Bounds on the magnetization of the Hubbard model of poly(vinylidene sulfide)

An infinite chain of C2H2S units is modelled by one π orbital on each of the sites A, B (carbon); C (sulfur). Each cell's bonds, with the far end's cell offset in brackets, are of two types:
  α: A–B, with t = 2.6
  β: A–C, C–A(1), with t = 1.7
Coordination numbers are 3 for A, 1 for B, and 2 for C.

  H = −Σ_bonds t T_ij + Σ_sites (U/2) q_i²,

with T_ij = Σ_σ (c†_iσ c_jσ + h.c.) and q_i = n_i − Z_i. Here U = 5; Z = 1 on A and B; Z = 2 on C. Energies are in eV. There are n = 4/3 electrons per site, or 4 per cell. Let m be twice the total Sᶻ per site, and e(m) the lowest energy per site at that m. How large can m be in a ground state, with and without a field term −b m?

Bounds are rounded outwards (lower ones down, upper ones up), and the lines' intercepts down. Percentages come from the printed numbers, and the percentage of saturation is rounded up.

Lower bounds come from Anderson's argument. In a symmetry-averaged state equivalent terms have equal means, so one cell of H − μ Σ q_i − 2bSᶻ has the same mean as any cluster operator h with the same total coefficient for each type of term. That mean is at least the lowest level of h over all particle numbers. The coefficients are optimized on the sites C0 A1 B1 C1, and then on C0 A1 B1 C1 A2 B2 C2, there with T_ij and S_i·S_j allowed on further pairs (S_i the spin at i), in 4 s a point. Sites are named by position, so B1 is site B of cell 1. Upper bounds are from matrix-product states of bond dimension up to 56. The gap between the two is given relative to the energy 1.3977 that the lowest trial state gains over uncorrelated sites, filled at random so as to minimize just the on-site terms. These have energy 0.

At m = 1/6, with sites numbered from 1 as listed, the coefficients on four sites, at μ = 1.201 and b = 1.585, round to
  h = −2.6 T_23 − 3.4(T_12 + T_24)/2 + 2.5 q_2² + 2.5 q_3² + 2.5(q_1² + q_4²)/2 − 1.201 q_2 − 1.201 q_3 − 1.201(q_1 + q_4)/2 − 3.17 Sᶻ_2 − 3.17 Sᶻ_3 − 3.17(Sᶻ_1 + Sᶻ_4)/2.
With 0, 1, 2, … electrons the lowest levels are about 19.80, 11.01, 5.80, 0.66, −3.24, −4.582, −4.583, −3.33, 2.60. The proved minimum gives e ≥ [−4.5827 + 1.585 × 0.5]/3 = −1.2634.

At m = 1/2, the coefficients on four sites, at μ = 1.2 and b = 1.59, round to
  h = −2.6 T_23 − 3.4(T_12 + T_24)/2 + 2.5 q_2² + 2.5 q_3² + 2.5(q_1² + q_4²)/2 − 1.2 q_2 − 1.2 q_3 − 1.2(q_1 + q_4)/2 − 3.18 Sᶻ_2 − 3.18 Sᶻ_3 − 3.18(Sᶻ_1 + Sᶻ_4)/2.
The levels are about 19.80, 11.00, 5.79, 0.64, −3.24, −4.587, −4.592, −3.34, 2.60. The proved minimum gives e ≥ [−4.5917 + 1.59 × 1.5]/3 ≥ −0.7356. A separate certificate, not shown, has less rounded coefficients, and its own minimum over all particle numbers gives −0.7351.

The table's other lower bounds, including all those on 7 sites, come from separate certificates that are not shown. Unless stated otherwise, what follows uses the better lower bound in each row. Full polarization is m = 2/3. Each certificate holds at every m, as a line of slope b below e(m).
m | lower bound, 4 sites | lower bound, 7 sites | upper bound | gap | the better bound's line
0 | −1.4525 | −1.4003 | −1.3977 | 0.19% | −1.4003
1/6 | −1.2634 | −1.1841 | −1.1573 | 1.9% | −1.4256 + 1.449m
2/9 | −1.1754 | −1.1033 | −1.0757 | 2.0% | −1.4282 + 1.462m
1/3 | −0.9993 | −0.9397 | −0.9077 | 2.3% | −1.4337 + 1.482m
4/9 | −0.8231 | −0.7542 | −0.7303 | 1.7% | −1.5182 + 1.719m
1/2 | −0.7351 | −0.6583 | −0.6381 | 1.4% | −1.5258 + 1.735m
2/3 | −0.3819 | −0.3599 | −0.3539 | 0.43% | –
At full polarization any large enough b will do, so no line is listed.

Without a field, no line may lie above a trial energy at the ground state's m. Here the state with m = 0 reaches −1.3977, so m ≤ (−1.3977 + 1.4256)/1.449 ≤ 0.02. That is 3% of saturation at most. By convexity and spin reversal e(0) is the minimum, so full polarization costs at least −0.3599 + 1.3977 = 1.0378 and at most −0.3539 + 1.4003 = 1.0464 eV per site. To beat the state with m = 1/2, saturation needs b ≥ (−0.3599 + 0.6381)/(1/6) ≥ 1.669.

In a field, m minimizes e − bm. A line a + sm and a trial value Φ of e − bm then require a + (s − b)m ≤ Φ.
  At b = 0.3 the state with m = 0 reaches −1.3977, so m ≤ (−1.3977 + 1.4256)/(1.449 − 0.3) ≤ 0.03.
  At b = 0.7 the state with m = 0 reaches −1.3977, so m ≤ (−1.3977 + 1.4256)/(1.449 − 0.7) ≤ 0.04.
  At b = 1 the state with m = 0 reaches −1.3977, so m ≤ (−1.3977 + 1.4256)/(1.449 − 1) ≤ 0.07.
  At b = 1.4 the state with m = 0 reaches −1.3977, so m ≤ (−1.3977 + 1.5182)/(1.719 − 1.4) ≤ 0.38.

Convexity also brackets the field that holds a given m between chords:
  m = 1/6: b ≥ (−1.1841 + 1.3977)/(1/6) ≥ 1.28 and b ≤ (−0.7303 + 1.1841)/(5/18) ≤ 1.64
  m = 2/9: b ≥ (−1.1033 + 1.3977)/(2/9) ≥ 1.32 and b ≤ (−0.6381 + 1.1033)/(5/18) ≤ 1.68
  m = 1/3: b ≥ (−0.9397 + 1.3977)/(1/3) ≥ 1.37 and b ≤ (−0.3539 + 0.9397)/(1/3) ≤ 1.76
  m = 4/9: b ≥ (−0.7542 + 1.1573)/(5/18) ≥ 1.45 and b ≤ (−0.3539 + 0.7542)/(2/9) ≤ 1.81
  m = 1/2: b ≥ (−0.6583 + 1.0757)/(5/18) ≥ 1.50 and b ≤ (−0.3539 + 0.6583)/(1/6) ≤ 1.83